Bounds on CHeH⁷⁺ (isosceles triangle with apex angle 90°, R = 0.8 bohr) carried over from other molecules

Two electrons move in the continuum around fixed nuclei: C and He are each a distance R from H, at an angle of 90°, where R = 0.8. In atomic units Ĥ = h₁ + h₂ + 1/r₁₂, with h = −∇²/2 − 6/r_C − 1/r_H − 2/r_He. Energies omit the nuclear repulsion, 2/0.8 + 6/0.8 + 12/1.131 ≈ 20.61. The point group is Cs, with C at (0.32, 0, 0), H at (−0.35, −0.44, 0) and He at (−0.79, 0.22, 0). How well do certified results for other charges and sizes bound the energy E of its lowest singlet and triplet, with no new integral?

Bounds are rounded outwards (lower ones down, upper ones up), with L/κ and its weighted sum rounded down and the cost of missing charge up. Percentages come from the printed numbers.

Let another molecule have the certified lower bound L, and fit on some of these centres when enlarged κ times. Scaling gives κT − ΣZ/r + 1/r₁₂ ≥ L/κ with its charges Z, where T is the kinetic energy. From a library of solved molecules of comparable charge and size, a linear program picks some, with weights w that use no more repulsion than Ĥ has (Σw ≤ 1), and leave a share t = 1 − Σwκ ≥ 0 of T. If charges totalling z are missing once w is rounded down, they and tT are bounded like a hydrogenic atom, which costs z²/t for singlets and 5z²/(8t) for triplets. Then E is at least Σ wL/κ less that cost. Each row names a molecule, its charges and the centres that it is put on, and κ is the first two centres' distance here over that in the molecule (rounded up if irrational). The linear program is run with molecules of up to two and then three centres, and a run is left out if it closes under a tenth of the remaining gap to the direct upper bound below.

singlets of diatomics | L | κ | Z at C | Z at H | Z at He | L/κ | w
LiHe³⁺ (3, 2) on C, He | −8.896 | 1.131371/2.5 ≈ 0.45255 | 3 | 0 | 2 | −19.658 | 0.273
BeHe⁴⁺ (4, 2) on C, H | −16.921 | 0.8/1.25 = 0.64 | 4 | 2 | 0 | −26.440 | 0.055
CH⁵⁺ (6, 1) on C, H | −34.918 | 0.8/0.8 = 1 | 6 | 1 | 0 | −34.918 | 0.198
NC¹¹⁺ (7, 6) on C, He | −56.939 | 1.131371/1 ≈ 1.13138 | 7 | 0 | 6 | −50.328 | 0.242
FLi¹⁰⁺ (9, 3) on C, H | −87.674 | 0.8/0.5 = 1.6 | 9 | 3 | 0 | −54.797 | 0.23
weighted sum |  | 0.99854011 | 5.991 | 0.998 | 1.998 | −38.5173 | 0.998

With z = 0.009 + 0.002 + 0.002 and t = 0.00145989, E ≥ −38.5173 − 0.1158 = −38.6331. From above, the library's best singlet trial function for this shape, that of BeH₂⁴⁺ (4, 1, 1) on C, H, He, with κ = 0.64, has T ≤ 13.588, 1/r₁₂ ≤ 2.181 and Σ1/r ≥ 7.348 at C, 1.638 at H and 1.146 at He, so E ≤ 13.588/0.64² + (2.181 − 6·7.348 − 1.638 − 2·1.146)/0.64 ≤ −38.446.

triplets of diatomics | L | κ | Z at C | Z at H | Z at He | L/κ | w
NeBe¹²⁺ (10, 4) on C, He | −82.506 | 1.131371/0.5 ≈ 2.26275 | 10 | 0 | 4 | −36.463 | 0.009
BH⁴⁺ (5, 1) on C, He | −16.707 | 1.131371/1.25 ≈ 0.9051 | 5 | 0 | 1 | −18.459 | 0.004
BLi⁶⁺ (5, 3) on C, He | −21.731 | 1.131371/1.5 ≈ 0.75425 | 5 | 0 | 3 | −28.812 | 0.653
NLi⁸⁺ (7, 3) on C, H | −42.310 | 0.8/0.6 = 4/3 | 7 | 3 | 0 | −31.733 | 0.189
FLi¹⁰⁺ (9, 3) on C, H | −64.218 | 0.8/0.5 = 1.6 | 9 | 3 | 0 | −40.137 | 0.144
weighted sum |  | 0.9989104 | 5.994 | 0.999 | 1.999 | −30.9936 | 0.999

With z = 0.006 + 0.001 + 0.001 and t = 0.0010896, E ≥ −30.9936 − 0.0368 = −31.0304.

triplets of up to three centres | L | κ | Z at C | Z at H | Z at He | L/κ | w
BHeH⁶⁺ (5, 1, 2) on C, H, He | −21.068 | 0.8/1 = 0.8 | 5 | 1 | 2 | −26.335 | 0.966
BHe₂⁷⁺ (5, 2, 2) on C, H, He | −25.538 | 0.8/0.8 = 1 | 5 | 2 | 2 | −25.538 | 0.016
FHe⁹⁺ (9, 2) on C, He | −57.322 | 1.131371/0.6 ≈ 1.88562 | 9 | 0 | 2 | −30.400 | 0.016
weighted sum |  | 0.81896992 | 5.054 | 0.998 | 1.996 | −26.3347 | 0.998

With z = 0.946 + 0.002 + 0.004 and t = 0.18103008, E ≥ −26.3347 − 3.1290 = −29.4637. From above, the library's best triplet trial function for this shape, that of BHeH⁶⁺ (5, 1, 2) on C, H, He, with κ = 0.8, has T ≤ 15.490, 1/r₁₂ ≤ 0.895 and Σ1/r ≥ 5.985 at C, 2.407 at H and 2.558 at He, so E ≤ 15.490/0.8² + (0.895 − 6·5.985 − 2.407 − 2·2.558)/0.8 ≤ −28.969.

Solving this system directly shows the losses. In brackets is each bound's distance from the direct upper bound, relative to the ionization energy (the ion's ground energy, from a separate trial function, less this level's upper bound: −21.033 + 38.483 = 17.450 for ¹A′, −21.033 + 29.080 = 8.047 for ³A′):

spin | direct enclosure | direct, without electron repulsion | carried lower bounds | carried upper bound
singlet | [−38.4831955, −38.4831293] | −42.170 (21%) | −38.6331 (0.86%) | −38.446 (0.21%)
triplet | [−29.081165, −29.080364] | −30.322 (15%) | −31.0304 (24%), −29.4637 (4.8%) | −28.969 (1.4%)

The carried bounds alone put the triplet at least 8.9823 above the singlet.